Bounds on the magnetization of the site-dependent Hubbard model on the diamond chain at n = 5/6

Spin-½ electrons move on an infinite one-dimensional lattice with sites A, B and C in each cell. Each cell's bonds, with the far end's cell offset in brackets, are A–B, A–C, B–A(1), C–A(1). Coordination numbers are 4 for A, and 2 for B and C.

  H = −Σ_bonds t T_ij + Σ_sites U d_i,

with T_ij = Σ_σ (c†_iσ c_jσ + h.c.), n_i = n_i↑ + n_i↓ and d_i = n_i↑ n_i↓. Here t = 1; U = 0 on A; U = 6 on B and C. There are n = 5/6 electrons per site, or 5/2 per cell. Let m be twice the total Sᶻ per site, and e(m) the lowest energy per site at that m. How large can m be in a ground state, with and without a field term −b m?

Bounds are rounded outwards (lower ones down, upper ones up), the lines' intercepts down and trial values Φ up; a tiny safety margin can shift even round values. Percentages come from the printed numbers, and the percentage of saturation is rounded up.

Lower bounds come from Anderson's argument. In a symmetry-averaged state equivalent terms have equal means, so one cell of H − μ Σ n_i − 2bSᶻ has the same mean as any cluster operator h with the same total coefficient for each type of term. That mean is at least the lowest level of h over all particle numbers. The equivalent sites are B ~ C. The coefficients are optimized on the sites A0 B0 C0 A1, and then on A0 B0 C0 A1 B1 C1 A2 B2, there with T_ij and S_i·S_j allowed on further pairs (S_i the spin at i), in 40 s a point. Sites are named by position, so B1 is site B of cell 1. Upper bounds are from matrix-product states of bond dimension up to 56. The gap between the two is given relative to the energy 1.015 that the lowest trial state gains over uncorrelated sites, filled at random so as to minimize just the on-site terms. These have energy 0.

At m = 1/6, with sites numbered from 1 as listed, the coefficients on four sites, at μ = 0.358 and b = 0.358, round to
  h = −4(T_12 + T_13 + T_24 + T_34)/4 + 12(d_2 + d_3)/2 − 0.358(n_1 + n_4)/2 − 0.716(n_2 + n_3)/2 − 0.716(Sᶻ_1 + Sᶻ_4)/2 − 1.432(Sᶻ_2 + Sᶻ_3)/2.
With 0, 1, 2, … electrons the lowest levels are about 0.00, −2.54, −4.20, −4.557, −4.558, −4.558, −2.75, 3.25, 9.85. The proved minimum gives e ≥ [−4.5578 + 0.358 × 2.5 + 0.358 × 0.5]/3 ≥ −1.162.

At m = 13/18, the coefficients on four sites, at μ = 0.692 and b = 2.137, round to
  h = −4(T_12 + T_13 + T_24 + T_34)/4 + 12(d_2 + d_3)/2 − 0.692(n_1 + n_4)/2 − 1.384(n_2 + n_3)/2 − 4.274(Sᶻ_1 + Sᶻ_4)/2 − 8.548(Sᶻ_2 + Sᶻ_3)/2.
The levels are about 0.00, −4.24, −7.07, −8.487, −8.487, −8.31, −7.59, −0.15, 7.85. The proved minimum gives e ≥ [−8.4871 + 0.692 × 2.5 + 2.137 × 13/6]/3 ≥ −0.709.

The table's other lower bounds, including all those on 8 sites, come from separate certificates that are not shown. Unless stated otherwise, what follows uses the better lower bound in each row. Full polarization is m = 5/6. Each certificate holds at every m, as a line of slope b below e(m).
m | lower bound, 4 sites | lower bound, 8 sites | upper bound | gap | the better bound's line
0 | −1.215 | −1.072 | −1.015 | 5.6% | −1.072
1/6 | −1.162 | −1.066 | −1.014 | 5.1% | −1.102 + 0.211m
1/3 | −1.102 | −1.004 | −0.951 | 5.2% | −1.172 + 0.503m
1/2 | −0.981 | −0.884 | −0.843 | 4.0% | −1.306 + 0.844m
2/3 | −0.802 | −0.706 | −0.675 | 3.1% | −1.589 + 1.324m
13/18 | −0.709 | −0.627 | −0.600 | 2.7% | −1.764 + 1.574m
5/6 | −0.472 | −0.441 | −0.424 | 1.7% | –
At full polarization any large enough b will do, so no line is listed.

Without a field, no line may lie above a trial energy at the ground state's m. Here the state with m = 0 reaches −1.015, so m ≤ (−1.015 + 1.172)/0.503 ≤ 0.32. That is 39% of saturation at most. By convexity and spin reversal e(0) is the minimum, so full polarization costs at least −0.441 + 1.015 = 0.574 and at most −0.424 + 1.072 = 0.648 per site. To beat the state with m = 13/18, saturation needs b ≥ (−0.441 + 0.600)/(1/9) ≥ 1.431.

In a field, m minimizes e − bm. A line a + sm and a trial value Φ of e − bm then require a + (s − b)m ≤ Φ.
  At b = 0.3 the state with m = 1/6 reaches −1.064, so m ≤ (−1.064 + 1.306)/(0.844 − 0.3) ≤ 0.45.
  At b = 0.6 the state with m = 1/3 reaches −1.151, so m ≥ (−1.151 + 1.072)/(0 − 0.6) ≥ 0.13 and m ≤ (−1.151 + 1.589)/(1.324 − 0.6) ≤ 0.61.
  At b = 0.9 the state with m = 1/2 reaches −1.293, so m ≥ (−1.293 + 1.172)/(0.503 − 0.9) ≥ 0.30 and m ≤ (−1.293 + 1.589)/(1.324 − 0.9) ≤ 0.70.
  At b = 1.3 the state with m = 2/3 reaches −1.541, so m ≥ (−1.541 + 1.306)/(0.844 − 1.3) ≥ 0.51 and m ≤ (−1.541 + 1.764)/(1.574 − 1.3) ≤ 0.82.

Convexity also brackets the field that holds a given m between chords (lower limits under 0.01 are left out):
  m = 1/6: b ≤ (−0.843 + 1.066)/(1/3) ≤ 0.67
  m = 1/3: b ≥ (−1.004 + 1.014)/(1/6) ≥ 0.06 and b ≤ (−0.843 + 1.004)/(1/6) ≤ 0.97
  m = 1/2: b ≥ (−0.884 + 0.951)/(1/6) ≥ 0.40 and b ≤ (−0.675 + 0.884)/(1/6) ≤ 1.26
  m = 2/3: b ≥ (−0.706 + 0.843)/(1/6) ≥ 0.82 and b ≤ (−0.424 + 0.706)/(1/6) ≤ 1.70
  m = 13/18: b ≥ (−0.627 + 0.843)/(2/9) ≥ 0.97 and b ≤ (−0.424 + 0.627)/(1/9) ≤ 1.83